Thermal correlation of the spin-½ XYZ model on the NbO net at T = 25

The infinite NbO net has sites A, B and C in each cell (x,y,z). The bonds are A–B, A–B(−1,−1,0), A–C, A–C(−1,0,−1), B–C(0,1,0), B–C(0,0,−1) and their translates, where a bare letter means cell 0. Each site has Pauli matrices X, Y, Z, and H is the sum of −XᵢXⱼ + 2 YᵢYⱼ − 3 ZᵢZⱼ over bonds. Bound ⟨Z₁Z₂⟩, where spin 1 is on A and spin 2 is on B, in any equilibrium state at temperature T = 25 that has all of H's symmetries.

Bounds are rounded outwards (lower ones down, upper ones up), unless marked "about". Gaps come from the printed numbers.

In equilibrium no local operator a can lower the free energy, which gives the energy–entropy balance ⟨a†[H,a]⟩/T ≥ ⟨a†a⟩ ln(⟨a†a⟩/⟨aa†⟩). The right side is convex, and so at least its tangent (1 + t)⟨a†a⟩ − c⟨aa†⟩ whenever c ≥ eᵗ.

Number the nearby sites 3 = B(−1,−1,0), 4 = C, 5 = C(−1,0,−1), 6 = A(1,1,0), 7 = C(0,1,0), 8 = C(0,0,−1). Then [H, X₁] = −4iZ₁Y₂ − 6iY₁Z₂ − 4iZ₁Y₃ − 6iY₁Z₃ − 4iZ₁Y₄ − 6iY₁Z₄ − 4iZ₁Y₅ − 6iY₁Z₅ and [H, Z₁] = 2iY₁X₂ + 4iX₁Y₂ + 2iY₁X₃ + 4iX₁Y₃ + 2iY₁X₄ + 4iX₁Y₄ + 2iY₁X₅ + 4iX₁Y₅, and so on. Symmetry, with complex conjugation, reduces the averages needed below to m₁ = ⟨Z₁Z₂⟩, m₂ = ⟨X₁X₂⟩, m₃ = ⟨Y₁Y₂⟩, m₄ = ⟨Z₂Z₃⟩, m₅ = ⟨Z₂Z₄⟩, m₆ = ⟨Y₂Y₃⟩, m₇ = ⟨Y₂Y₄⟩, m₈ = ⟨X₂X₃⟩ and m₉ = ⟨X₂X₄⟩. Each inequality is scaled to whole numbers.

For a lower bound:
a = X₁X₂ − Y₁Y₂ has ⟨a†a⟩ = 2 + 2m₁, ⟨aa†⟩ = 2 + 2m₁ and ⟨a†[H,a]⟩ = 72m₁ + 12m₂ − 24m₃ + 24m₄ + 48m₅, and with t = 0, c = 1 gives 6m₁ + m₂ − 2m₃ + 2m₄ + 4m₅ ≥ 0.
a = −iY₂ − Z₁X₂ has ⟨a†a⟩ = 2 − 2m₁, ⟨aa†⟩ = 2 + 2m₁ and ⟨a†[H,a]⟩ = −12 + 48m₁ + 16m₂ − 20m₃ − 12m₄ − 24m₅, and with t = 0, c = 1 gives −3 + 37m₁ + 4m₂ − 5m₃ − 3m₄ − 6m₅ ≥ 0.
a = −iY₂ − X₁Z₂ − iY₁ − Z₁X₂ has ⟨a†a⟩ = 4 − 4m₁ + 4m₂ + 4m₃, ⟨aa†⟩ = 4 + 4m₁ − 4m₂ + 4m₃ and ⟨a†[H,a]⟩ = −16 + 88m₁ + 8m₂ − 64m₃ − 24m₄ − 48m₅ − 16m₆ − 32m₇ + 8m₈ + 16m₉, and with t = 0, c = 1 gives −2 + 36m₁ − 24m₂ − 8m₃ − 3m₄ − 6m₅ − 2m₆ − 4m₇ + m₈ + 2m₉ ≥ 0.
a = X₂ − X₁ − iY₁Z₂ + iZ₁Y₂ has ⟨a†a⟩ = 4 − 4m₁ − 4m₂ − 4m₃, ⟨aa†⟩ = 4 + 4m₁ − 4m₂ + 4m₃ and ⟨a†[H,a]⟩ = −8 + 80m₁ + 32m₂ − 40m₃ − 24m₄ − 48m₅ + 16m₆ + 32m₇ − 8m₈ − 16m₉, and with t = 1/4, c = 9/7 gives −31 + 2335m₁ + 199m₂ + 1495m₃ − 168m₄ − 336m₅ + 112m₆ + 224m₇ − 56m₈ − 112m₉ ≥ 0.
Added with weights 299, 107, 38, 1, these make −428 + 9456m₁ + 14m₂ + 58m₃ − 5m₄ − 10m₅ + 36m₆ + 72m₇ − 18m₈ − 36m₉ ≥ 0. As no m exceeds 1 in size, m₁ ≥ 179/9456, about 0.019.

For an upper bound:
a = X₁X₂ + Y₁Y₂ has ⟨a†a⟩ = 2 − 2m₁, ⟨aa†⟩ = 2 − 2m₁ and ⟨a†[H,a]⟩ = 72m₁ + 12m₂ − 24m₃ − 24m₄ − 48m₅, and with t = 0, c = 1 gives 6m₁ + m₂ − 2m₃ − 2m₄ − 4m₅ ≥ 0.
a = X₂ − X₁ + iY₁Z₂ − iZ₁Y₂ has ⟨a†a⟩ = 4 + 4m₁ − 4m₂ + 4m₃, ⟨aa†⟩ = 4 − 4m₁ − 4m₂ − 4m₃ and ⟨a†[H,a]⟩ = 8 + 80m₁ + 16m₂ − 40m₃ + 24m₄ + 48m₅ − 16m₆ − 32m₇ − 8m₈ − 16m₉, and with t = 1/2, c = 5/3 gives 37 − 355m₁ − m₂ − 535m₃ + 36m₄ + 72m₅ − 24m₆ − 48m₇ − 12m₈ − 24m₉ ≥ 0.
a = X₂ + X₁ − iY₁Z₂ − iZ₁Y₂ has ⟨a†a⟩ = 4 + 4m₁ + 4m₂ − 4m₃, ⟨aa†⟩ = 4 − 4m₁ + 4m₂ + 4m₃ and ⟨a†[H,a]⟩ = 40 + 112m₁ + 64m₂ − 88m₃ + 24m₄ + 48m₅ + 16m₆ + 32m₇ + 8m₈ + 16m₉, and with t = 1, c = 11/4 gives 115 − 363m₁ + 139m₂ + 387m₃ + 24m₄ + 48m₅ + 16m₆ + 32m₇ + 8m₈ + 16m₉ ≥ 0.
a = −iY₂ − X₁Z₂ + iY₁ + Z₁X₂ has ⟨a†a⟩ = 4 + 4m₁ + 4m₂ − 4m₃, ⟨aa†⟩ = 4 − 4m₁ − 4m₂ − 4m₃ and ⟨a†[H,a]⟩ = 32 + 104m₁ + 56m₂ − 80m₃ + 24m₄ + 48m₅ + 16m₆ + 32m₇ + 8m₈ + 16m₉, and with t = 1, c = 11/4 gives 107 − 371m₁ − 419m₂ − 155m₃ + 24m₄ + 48m₅ + 16m₆ + 32m₇ + 8m₈ + 16m₉ ≥ 0.
The positive operator (1 − X₂X₄)(1 − Y₂Y₄) gives 1 − m₅ − m₇ − m₉ ≥ 0.
Added with weights 485, 11, 21, 8, 198, these make 3876 − 11586m₁ + 41m₂ + 32m₃ + 122m₄ + 46m₅ + 200m₆ + 202m₇ + 100m₈ + 2m₉ ≥ 0. As no m exceeds 1 in size, m₁ ≤ 4621/11586, about 0.399.

Imposing this for every a on k connected sites, at 12 equally spaced t up to ±0.6875, with stationarity and positive density matrices on k + 1 sites, is a semidefinite program. Gaps are relative to a 14-site cluster's uncertified 0.12.
k | shapes of k sites | unknown averages | m₁ ≥ | m₁ ≤ | gap | time
1 | 1 | 3 | −0.184 | 1.000 | 987% | 0.08 s
2 | 1 | 9 | 0.048 | 0.347 | 249% | 0.1 s
3 | 2 | 84 | 0.069 | 0.236 | 139% | 2 s

At k = 3, the range is [−1.000, 1.000] without the balance inequalities, [0.068, 0.971] with only the negative t, [0.065, 0.237] with only the positive t, and [0.068, 0.247] with four t up to ±0.5625. Leaving out stationarity gives [0.069, 0.239]. At other temperatures, with the t spaced to suit, it is [0.026, 0.035] at T = 100, [0.046, 0.084] at T = 50, [0.074, 0.701] at T = 25/2 and [0.052, 0.977] at T = 25/4.